Ground state of 18 particles with the Coulomb repulsion 1/r on a cone

18 identical classical particles lie on the cone z = 2ρ, ρ ≤ 1 (ρ is the distance from the z axis). Each of the 153 pairs adds v = 1/r, with r the straight-line distance. Enclose the lowest energy E₀ over all configurations.

Bounds, including the cost of any other n, are rounded outwards (lower ones down, upper ones up). Gaps come from the printed bounds.

The tangent in r² at r = 1.82 gives v ≥ 0.82417 − 0.082939r² (rounded outwards). All points lie in a ball of squared radius 1.5625, so Σ_pairs r² ≤ 506.25, and E₀ ≥ 84.1. A regular 18-gon at ρ = 1 has the distances 0.347, 0.684, 1, 1.286, 1.532, 1.732, 1.879, 1.97, 2. Unrounded, they give v = 2.8794, 1.4619, 1.0000, 0.77786, 0.65270, 0.57735, 0.53209, 0.50771, 0.50000, so E₀ ≤ 155.6.

The best of 600 numerical descents (point group Cs), with its particles grouped by place on the meridian, and with distances and energies from the unrounded positions:
particles | ρ | z | azimuths φ (°) | nearest r | Σv within
1 | 0 | 0 | – | 0.538 | 0
2 | 0.24 to 0.25 | 0.48 to 0.49 | 66 246 | 0.488 | 2.0495
4 | 0.58 to 0.62 | 1.15 to 1.25 | 66 155 246 336 | 0.84 to 0.85 | 6.3688
11 | 1 | 2 | 0 32 66 99 131 164 196 229 262 295 327 | 0.56 to 0.57 | 48.5777
Pairs between rows add 3.6681 (1 with 2), 2.9933 (1 with 3), 4.9193 (1 with 4), 8.4991 (2 with 3), 12.0747 (2 with 4), 33.7292 (3 with 4). The total, verified and rounded up, gives E₀ ≤ 122.880.

Let K(x, x′) = Σ_m K_m(s, s′) cos m(φ − φ′), s being the place on the meridian. If each K_m is a positive semidefinite form in a few functions of s, then Σ_ij K, with i = j included, is a sum of squares. Subtracting it and sharing the one-body terms among the pairs gives E₀ ≥ 153 min [v − 2K(x, x′) + W(x) + W(x′)] with W = −K(x, x)/17. With functions adapted to the trial configuration above, a semidefinite program picks K at sampled positions, and the minimum is then bounded rigorously on small cells that cover all positions. Its dual, the relaxed optimum, is a pair distribution that no configuration need have. The table gives its (uncertified) particle count and mean z in zones cut midway between the rows above. Gaps are relative to 18a|v′(a)| = 32.1, with a = 0.560 the median nearest distance.
functions for m = 0, 1, … | relaxed optimum | lower bound | gap | seconds
4 2 1 1 | 3.34 at ≈0, 0.67 at 0.74, 2.22 at 1.19, 11.77 at 1.99 | 109.8 | 41% | 7.4
6 3 2 2 1 | 1.66 at ≈0, 2.06 at 0.7, 1.77 at 1.13, 12.51 at 2 | 118.04 | 15% | 7.7
8 5 4 3 2 2 1 1 | 1.28 at ≈0, 1.87 at 0.55, 3.23 at 1.16, 11.62 at 2 | 122.060 | 2.6% | 8.9
10 8 7 6 5 4 3 2 1 1 1 | 1.03 at ≈0, 2.01 at 0.5, 3.62 at 1.18, 11.34 at 2 | 122.746 | 0.42% | 15
13 11 10 9 8 7 6 5 4 4 3 2 1 1 1 | 1 at ≈0, 2 at 0.49, 3.66 at 1.17, 11.34 at 2 | 122.789 | 0.28% | 19

A harmonic costs nothing on a thin ring where its own sum vanishes. On the trial's largest row, the unrounded angles give Σ_ij cos m(φ − φ′) = 2×10⁻⁵, 0.003, 1×10⁻⁵, 0.002, 4×10⁻⁵, 3×10⁻⁵, 0.01, 7×10⁻⁵, 0.07, 0.002, 120.75, 0.003, 0.15, 0.0003 for m = 1 to 14. Of the best kernel's gap of 0.091 (with shares from unrounded values), 30% is the trial's Σ_ij K, led by m = 0 (25%). Passing from sampled positions to whole cells loses 47%, and the rest is pairs above the minimum.

The number n of particles with z < 1.625 is 7 in the trial and 6.66 in the best kernel's relaxed optimum. Once n is fixed, pairs with two, one or no particles there can have separate minima. For n = 7 a new kernel gives 21 × 0.841163 + 77 × 0.800819 + 55 × 0.791635 ≥ 122.867. One more kernel is made for n = 0 to 6 together and one for n = 8 to 18 together (68 s in all), and each n takes the best bound from any kernel, the earlier ones included:
n | E, at least
0 to 4 | 124.062
5 | 123.575
6 | 123.012
7 | 122.867
8 | 123.644
9 | 124.700
10 to 18 | 125.746
Every ground state thus has n = 7, and any other n costs at least 0.13 more. In all, 122.867 ≤ E₀ ≤ 122.880, a gap of 0.040% against the tangent's 121%.